Handy–Bessis bounds for the potential −1/r + r³ (three dimensions, ℓ = 3)

A particle in three dimensions has H = p² + V(r), with V = −1/r + r³ and ħ = 2m = 1. Its angular momentum is ℓ = 3. Bound the lowest level of this sector, E₀.

Bounds, including derived ones, are rounded outwards (lower ones down, upper ones up). Widths and widening factors come from the printed numbers.

The reduced radial function u obeys −u″ + Uu = Eu, with U = 12r⁻² − r⁻¹ + r³, and vanishes at the origin like r⁴. The lowest state has no node, so μₜ = ∫rᵗ Gu dr, with G = r⁴, are the moments of a positive measure. For a test function Gh, (H − E)Gh = GR with
  R = −h″ − 8r⁻¹h′ + (r³ − r⁻¹ − E)h.
At E = E₀, ∫GRu dr = 0. Taking h = rᵗ gives
  μₜ₊₃ − Eμₜ − μₜ₋₁ − t(t + 7)μₜ₋₂ = 0
With μ₀ = 1, in terms of E, μ₁, μ₋₁ and μ₂,
  μ₃ = E + μ₋₁
  μ₄ = 1 + Eμ₁ + 8μ₋₁
  μ₅ = 18 + μ₁ + Eμ₂
  μ₆ = E² + 30μ₁ + Eμ₋₁ + μ₂

Their Hankel matrix must be positive, also when weighted by r⁻¹. For instance,
  μ₁μ₃ − μ₂² = Eμ₁ + μ₁μ₋₁ − μ₂² ≥ 0
  μ₂μ₄ − μ₃² = −E² + μ₂ − 2Eμ₋₁ + Eμ₁μ₂ + 8μ₂μ₋₁ − μ₋₁² ≥ 0
Where that fails, some h has R > 0, which the integral above forbids at E₀. At E = 11,
  h = r⁵ − 90r³ + 543r² − 1234r + 1004
  h′ = 5r⁴ − 270r² + 1086r − 1234
  h″ = 20r³ − 540r + 1086
  R = r⁸ − 90r⁶ + 532r⁵ − 1235r⁴ + 1934r³ − 5883r² + 15731r − 19584 + 8868r⁻¹
R is positive for r > 0, with minimum 2.6 at r ≈ 1.46. As h > 0 too, the local energy E + R/h exceeds E, and E₀ > 11 (Barta).
At E = 11.9,
  h = r⁷ + 200r⁶ − 3000r⁵ + 17550r⁴ − 50900r³ + 72400r² − 37050r − 6620
  h′ = 7r⁶ + 1200r⁵ − 15000r⁴ + 70200r³ − 152700r² + 144800r − 37050
  h″ = 42r⁵ + 6000r⁴ − 60000r³ + 210600r² − 305400r + 144800
  R = r¹⁰ + 200r⁹ − 3000r⁸ + 17538.1r⁷ − 53281r⁶ + 107802r⁵ − 258495r⁴ + 761540r³ − 1582860r² + 1895495r − 1187372 + 303020r⁻¹
R is positive for r > 0, with minimum 29 at r ≈ 2.49. Here h changes sign at r ≈ 2.62. Kept only where h < 0, so that hR < 0, the test function is a trial state of energy below E, so E₀ < 11.9.
The table has the best bounds found as more moments are used, each with an exactly checked h. Diagonalization guides the search for E. The interval's width is relative to the first excitation energy in this sector, E₁ − E₀ ≈ 7.27.

moments up to | matrix size | E₀ | width | seconds
r⁴ | 3 | none | — | 0.01
r⁶ | 4 | ≥ 8.5 | — | 0.02
r⁸ | 5 | [11.15, 18.6] | 1.0 | 0.04
r¹⁰ | 6 | [11.37, 11.80] | 0.059 | 0.04
r¹² | 7 | [11.55, 11.638] | 0.012 | 0.04
r¹⁴ | 8 | [11.6124, 11.634] | 0.0030 | 0.07
r¹⁶ | 9 | [11.6132, 11.6167] | 4.8×10⁻⁴ | 0.08
r²⁰ | 11 | [11.615848, 11.615924] | 1.0×10⁻⁵ | 0.1
r²⁴ | 13 | [11.6158754, 11.6158786] | 4.4×10⁻⁷ | 0.2
r²⁸ | 15 | [11.61587598, 11.61587605] | 9.6×10⁻⁹ | 0.2

With moments up to r¹⁰: leaving out the matrix weighted by r⁻¹ widens the interval to [11.37, 12.2], by a factor of 1.9. Any positive factor may multiply both the measure and the test function, which changes the recursion. With moments up to r¹⁰, and factors scaled to the diagonalized state's size:

factor | E₀ | width
exp(−r) | [11.48, 11.70] | 0.030
exp(−3r) | [11.49, 11.642] | 0.021
exp(−7r) | [11.48, 12.3] | 0.11
exp(−0.3r²) | [11.586, 11.632] | 0.0063
exp(−r²) | [11.6151, 11.6165] | 1.9×10⁻⁴
exp(−2r²) | [−421.4, 12.5] | 60

With the factor exp(−r²),
  R = −h″ + (4r − 8r⁻¹)h′ + (r³ − 4r² + 18 − r⁻¹ − E)h
  μₜ₊₃ − 4μₜ₊₂ + [2(2t + 9) − E]μₜ − μₜ₋₁ − t(t + 7)μₜ₋₂ = 0
At E = 11.58,
  h = r³ + 200r² − 130r + 560
  h′ = 3r² + 400r − 130
  h″ = 6r + 400
  R = r⁶ + 196r⁵ − 930r⁴ + 1098.42r³ + 643r² − 1584.6r + 125.2 + 480r⁻¹
R is positive for r > 0, with minimum 2.3 at r ≈ 1.87. Also h > 0, so E₀ > 11.58.
At E = 11.619,
  h = r⁵ − 5r⁴ + 8r³ − 21.5r² + 6r − 50.12
  h′ = 5r⁴ − 20r³ + 24r² − 43r + 6
  h″ = 20r³ − 60r² + 48r − 43
  R = r⁸ − 9r⁷ + 28r⁶ − 27.119r⁵ − 20.905r⁴ + 17.928r³ + 103.2885r² − 156.214r + 61.18428 + 2.12r⁻¹
R is positive for r > 0, with minimum 0.023 at r ≈ 1.15. Here h changes sign at r ≈ 4.36, so E₀ < 11.619.

moments up to | E₀ with this factor | width | seconds
r⁴ | ≤ 158.0 | — | 0.04
r⁶ | [11.587, 12.02] | 0.060 | 0.04
r⁸ | [11.593, 11.6182] | 0.0035 | 0.04
r¹⁰ | [11.6151, 11.6165] | 1.9×10⁻⁴ | 0.04
r¹² | [11.615868, 11.61595] | 1.1×10⁻⁵ | 0.05
r¹⁴ | [11.6158720, 11.61587643] | 6.1×10⁻⁷ | 0.07
r¹⁶ | [11.61587591, 11.61587618] | 3.7×10⁻⁸ | 0.07

Together, these bounds put E₀ in [11.61587598, 11.61587605].

Perturbation theory about the Coulomb potential −24/r, whose lowest state is r⁴ exp(−3r), multiplies that state by 1 + h₁ + h₂ + …, with
  h₁ = (621r − 55r² − 22r³ − 9r⁴)/216
  h₂ = (112691215r² − 22162910r³ − 6917715r⁴ − 2147166r⁵ + 600390r⁶ + 144180r⁷ + 25515r⁸)/29393280
Its partial sums, of the terms as rounded, compare with the best bounds on E₀ as follows.

order | energy term | sum | (sum − nearer bound)/(E₁ − E₀)
0 and 1 | 77/6 ≈ 12.83 | 12.83 | 0.17
2 | ≈ −2.89 | 9.94 | −0.23
3 | ≈ 9.12 | 19.06 | 1.0
4 | ≈ −87.00 | −67.94 | −11

Let E* be the lowest level for ℓ = 4. With test functions r⁵ exp(−r²) h,
  R = −h″ + (4r − 10r⁻¹)h′ + (r³ − 4r² + 22 − r⁻¹ − E)h
  μₜ₊₃ − 4μₜ₊₂ + [2(2t + 11) − E]μₜ − μₜ₋₁ − t(t + 9)μₜ₋₂ = 0
  μ₃ = −22 + E + μ₋₁ + 4μ₂
  μ₄ = −87 + 4E − 26μ₁ + Eμ₁ + 14μ₋₁ + 16μ₂
  μ₅ = −326 + 16E − 103μ₁ + 4Eμ₁ + 56μ₋₁ + 34μ₂ + Eμ₂
At E = 14.87,
  h = r³ + 400r² − 200r + 1250
  h′ = 3r² + 800r − 200
  h″ = 6r + 800
  R = r⁶ + 396r⁵ − 1800r⁴ + 2069.13r³ + 1051r² − 2662r + 312.5 + 750r⁻¹
R is positive for r > 0, with minimum 28 at r ≈ 1.86. Also h > 0, so E* > 14.87.
At E = 15.5,
  h = r³ − 4r² − 2r − 5
  h′ = 3r² − 8r − 2
  h″ = 6r − 8
  R = r⁶ − 8r⁵ + 14r⁴ + 21.5r³ − 39r² − 53r + 57.5 + 25r⁻¹
R is positive for r > 0, with minimum 0.93 at r ≈ 1.53. Here h changes sign at r ≈ 4.66, so E* < 15.5.
Moments up to r¹⁶ put E* in [14.94112157, 14.94112186], and E* − E₀ in [3.32524552, 3.32524588].